Onsager's bound for 11 line charges in a round harmonic trap

11 classical line charges (or point vortices) move in a plane: 4 of kind A (charge q = 1, stiffness s = 1), 4 of kind B (charge q = 1, stiffness s = 4) and 3 of kind C (charge q = 3, stiffness s = 6). A pair at distance r has the energy −qq′ ln r, and the trap gives each particle qsρ²/2, where ρ is its distance from the centre. Enclose the lowest energy E₀.

Bounds are rounded outwards (lower ones down, upper ones up). Percentage gaps come from the printed bounds.

Onsager's idea is to smear each charge over a disc of radius a. By Newton's theorem that can only lower the repulsions, and it adds the self-energy q²(1/8 − ½ ln a). The result is a charged fluid, whose energy is convex in its density, so it can't lie below the fluid's equilibrium.

The fluid. A layer that encloses the charge y balances at ρ² = y/s, and adds (y/2)(1 − ln(y/s)) per unit charge, whose integral is y²(3/8 − ¼ ln(y/s)). Stiffer kinds lie inside, with empty gaps between them.
kind | y | ρ | energy
C | 0 to 9 | 0 to 1.225 | 22.16
B | 9 to 13 | 1.5 to 1.803 | −0.38
A | 13 to 17 | 3.606 to 4.123 | −51.33
The total is −29.55.

Smearing also raises a particle's trap energy by (1/4)qsa². The two costs are least at a² = q/s, when the disc has the fluid's density, and then total q²(3/8 − ½ ln a). The table uses the unrounded a.
kind | a | cost each | cost in all
A | 1 | 0.375 | 1.50
B | 0.5 | 0.72157 | 2.89
C | 0.7071 | 4.93458 | 14.80
Subtracting 19.19 gives E₀ ≥ −48.74.

The best of 300 numerical descents gives −48.74 ≤ E₀ ≤ −46.00. Its particles lie at these ρ:
kind | fluid | crystal | 2a | median distance to the nearest particle of any kind
A | 3.61–4.12 | 4 at 3.79–3.80 | 2.00 | 2.56
B | 1.50–1.80 | 4 at 1.56–1.58 | 1.00 | 1.20
C | 0.00–1.22 | 3 at 0.71–0.81 | 1.41 | 1.18

Overlapping discs account for 0.3% of the gap (uncertified, from unrounded values): 2 BC pairs within 1.21, the closest at 1.18 (under 0.1%) and 3 CC pairs within 1.41, the closest at 1.27 (0.3%). The rest is the smeared crystal's energy above the fluid's. Relative to Σq² = 35, the gap is 7.8%. Other shapes, each at its best size, do no better:
smearing | lower bound | gap
hollow rings | −50.43 | 13%
Gaussian clouds | −49.41 | 9.7%
discs of one radius, 0.688 | −49.22 | 9.2%